Entropy of the four-colouring problem on the bilayer Lieb lattice

The infinite bilayer Lieb lattice has sites A to F in each cell (x,y). The bonds are A–B, A–C, A–C(−1,0), A–E, A–E(0,−1), B–D, B–D(−1,0), B–F, B–F(0,−1), C–D, E–F and their translates, where a bare letter means cell 0. Each site has one of the colours a, b, c, d, and δᵢⱼ is 1 for equal colours and 0 otherwise. The Boltzmann weight has a factor (1 − δᵢⱼ) for each bond. Z sums these weights on a box of N sites with free boundaries. Bound p = lim (ln Z)/N, the entropy per site.

Bounds are rounded outwards (lower ones down, upper ones up). Gaps and percentages come from the printed numbers.

Give the states a, b, c, d independent probabilities (1/2, 0, 0, 1/2) on A, D and F; (0, 1/2, 1/2, 0) on B, C and E, which breaks no exclusion. No state has an entropy above p, so p ≥ 0.6931.

Order the sites by y, then x, then letter, and write the weight as a product of one factor W per site, which depends on that site and on a few earlier ones, its shield. Summing over the last site turns its W into a number R(shield), and so on backwards, so each site multiplies Z by between min R and max R. Moving a positive factor from some sites in one W to their translates in another leaves p unchanged, and can make R more even. Each site is numbered 0, and its shield 1, 2, … is the first k of its list, but always includes those before the semicolon, with which it interacts.
A: C(−1,0), E(0,−1); D(−1,0), F(0,−1), E(1,−1), F(1,−1), E(−1,0), E(2,−1)
B: A, D(−1,0), F(0,−1); F(1,−1), E(1,−1), F(−1,0), F(2,−1), E(−1,0)
C: A; E(1,−1), B, F(1,−1), E(2,−1), F(2,−1), E(3,−1), F(3,−1)
D: C, B; F(1,−1), E(1,−1), F(2,−1), E(2,−1), F(3,−1), E(3,−1)
E: A; B, E(−1,0), F(−1,0), E(−2,0), C, E(1,−1), F(−2,0)
F: E, B; F(−1,0), E(−1,0), F(−2,0), D, F(1,−1), E(−2,0)
Shield states are listed up to permuting the colours. States that break an exclusion within the shield cannot occur, and are left out.

With nothing moved, only the sites that interact with site 0 matter.
A: W = (1 − δ₀₁)(1 − δ₀₂), so R(aa) = 3, R(ab) = 2.
B: W = (1 − δ₀₁)(1 − δ₀₂)(1 − δ₀₃), so R(aaa) = 3, R(aab) = R(aba) = R(abb) = 2, R(abc) = 1.
C: W = (1 − δ₀₁), and R = 3 always.
D: W = (1 − δ₀₁)(1 − δ₀₂), so R(aa) = 3, R(ab) = 2.
E: W = (1 − δ₀₁), and R = 3 always.
F: W = (1 − δ₀₁)(1 − δ₀₂), so R(aa) = 3, R(ab) = 2.
Hence 2 × 1 × 3 × 2 × 3 × 2 ≤ e^(6p) ≤ 3 × 3 × 3 × 3 × 3 × 3, and 0.712 ≤ p ≤ 1.099.

At k = 2, move factors from 1,2 of A to 0,2 of C and 1,2 of F to 0,2 of E.
A: W = (1 − δ₀₁)(1 − δ₀₂) · (2/3)^δ₁₂, and R = 3×2/3 = 2 always.
B: W = (1 − δ₀₁)(1 − δ₀₂)(1 − δ₀₃), so R(aaa) = 3, R(aab) = R(aba) = R(abb) = 2, R(abc) = 1.
C: W = (1 − δ₀₁) · (3/2)^δ₀₂, so R(aa) = 3, R(ab) = 3/2 + 2 = 7/2.
D: W = (1 − δ₀₁)(1 − δ₀₂), so R(aa) = 3, R(ab) = 2.
E: With the exclusion already obeyed on 1–2, W = (1 − δ₀₁) · (3/2)^δ₀₂, and R = 3/2 + 2 = 7/2 always.
F: W = (1 − δ₀₁)(1 − δ₀₂) · (2/3)^δ₁₂, and R = 3×2/3 = 2 always.
Hence 2 × 1 × 3 × 2 × 7/2 × 2 ≤ e^(6p) ≤ 2 × 3 × 7/2 × 3 × 7/2 × 2, and 0.738 ≤ p ≤ 1.015.

At k = 3, move factors from 1,2 of A to 0,2 of C; 1,2 of B to 0,3 of A; 1,2 of D to 0,3 of C and 1,2 of F to 0,2 of E.
A: With the exclusion already obeyed on 1–3, W = (1 − δ₀₁)(1 − δ₀₂) · (2/3)^(−δ₀₃ + δ₁₂), so R(aab) = 1 + 2×2/3 = 7/3, R(abb) = 2, R(abc) = 3/2 + 1 = 5/2.
B: W = (1 − δ₀₁)(1 − δ₀₂)(1 − δ₀₃) · (2/3)^δ₁₂, so R(aaa) = R(aba) = R(abb) = 3×2/3 = 2, R(aab) = 2×2/3 = 4/3, R(abc) = 1.
C: With the exclusion already obeyed on 1–3, W = (1 − δ₀₁) · (3/2)^(δ₀₂ + δ₀₃), so R(aab) = 3/2 + 2 = 7/2, R(abb) = 9/4 + 2 = 17/4, R(abc) = 2×3/2 + 1 = 4.
D: W = (1 − δ₀₁)(1 − δ₀₂) · (2/3)^δ₁₂, and R = 3×2/3 = 2 always.
E: With the exclusion already obeyed on 1–2, W = (1 − δ₀₁) · (3/2)^δ₀₂, and R = 3/2 + 2 = 7/2 always.
F: W = (1 − δ₀₁)(1 − δ₀₂) · (2/3)^δ₁₂, and R = 3×2/3 = 2 always.
Hence 2 × 1 × 7/2 × 2 × 7/2 × 2 ≤ e^(6p) ≤ 5/2 × 2 × 17/4 × 2 × 7/2 × 2, and 0.764 ≤ p ≤ 0.950.

At k = 5, move factors from 1,2 of A to 0,2 of C; 1,4 of A to 0,4 of C; 2,3 of A to 4,0 of D; 1,2 of B to 0,3 of A; 1,3 of B to 0,4 of A; 2,3 of B to 0,3 of D; 1,2 of C to 0,5 of A; 1,2 of D to 0,3 of C and 1,2 of F to 0,2 of E.
A: With the exclusion already obeyed on 1–3 and 2–4, W = (1 − δ₀₁)(1 − δ₀₂) · (5/7)^δ₁₂ · (9/8)^(δ₁₄ + δ₂₃) · (5/4)^(δ₀₃ + δ₀₄) · (7/8)^δ₀₅. The 26 sums run from R(abcdc) = 35/32 + 5/4 = 75/32 to R(abcca) = 25/16 + 1 = 41/16.
B: With the exclusion already obeyed on 4–5, W = (1 − δ₀₁)(1 − δ₀₂)(1 − δ₀₃) · (4/5)^(δ₁₂ + δ₁₃ + δ₂₃), so R(aaaab) = R(aaaba) = R(aaabc) = 3×64/125 = 192/125, R(abcab) = R(abcac) = R(abcad) = R(abcba) = R(abcbc) = R(abcbd) = R(abcca) = R(abccb) = R(abccd) = R(abcda) = R(abcdb) = R(abcdc) = 1, and otherwise R = 8/5.
C: With the exclusion already obeyed on 1–3 and 2–4, W = (1 − δ₀₁) · (7/5)^δ₀₂ · (8/9)^δ₀₄ · (8/7)^δ₁₂ · (3/2)^δ₀₃. The 26 sums run from R(abcca) = 7/5 + 4/3 + 1 = 56/15 to R(abbaa) = 21/10 + 2 = 41/10.
D: With the exclusion already obeyed on 3–4, W = (1 − δ₀₁)(1 − δ₀₂) · (8/9)^δ₀₄ · (5/4)^δ₀₃ · (2/3)^δ₁₂. The 36 sums run from R(abaca) = 8/9 + 1 = 17/9 to R(abcaa) = 5/4 + 1 = 9/4.
E: With the exclusion already obeyed on 1–2 and 3–4, W = (1 − δ₀₁) · (3/2)^δ₀₂, and R = 3/2 + 2 = 7/2 always.
F: With the exclusion already obeyed on 3–4, W = (1 − δ₀₁)(1 − δ₀₂) · (2/3)^δ₁₂, and R = 3×2/3 = 2 always.
Hence 75/32 × 1 × 56/15 × 17/9 × 7/2 × 2 ≤ e^(6p) ≤ 41/16 × 8/5 × 41/10 × 9/4 × 7/2 × 2, and 0.791 ≤ p ≤ 0.930.

Next, arbitrary moved factors are optimized for each side separately, the lower one by a local search. The upper bound is then the Markov entropy decomposition, which replaces the entropy per site by that of a site given its shield. Gaps are relative to Δ ≈ 0.885, the midpoint of the best bounds.
k | shield states | p ≥ | p ≤ | gap/Δ | time
1 | 13 | 0.749 | 1.099 | 40% | 0.2 s
2 | 14 | 0.787 | 1.015 | 26% | 0.2 s
3 | 24 | 0.806 | 0.942 | 15% | 0.3 s
4 | 56 | 0.851 | 0.917 | 7.5% | 0.4 s
5 | 186 | 0.861 | 0.904 | 4.9% | 1 s
6 | 558 | 0.872 | 0.895 | 2.6% | 8 s
7 | 2,188 | 0.875 | 0.894 | 2.1% | 28 s
8 | 6,768 | 0.878 | 0.891 | 1.5% | 17 s

The Bethe approximation, 0.8589, lies 2.2% of Δ below the best lower bound. At k = 6, the upper bound is 1.099 with nothing moved, no better with one-site factors, 0.912 with pairs, 0.902 with triples and 0.895 with four-site factors, as with all factors.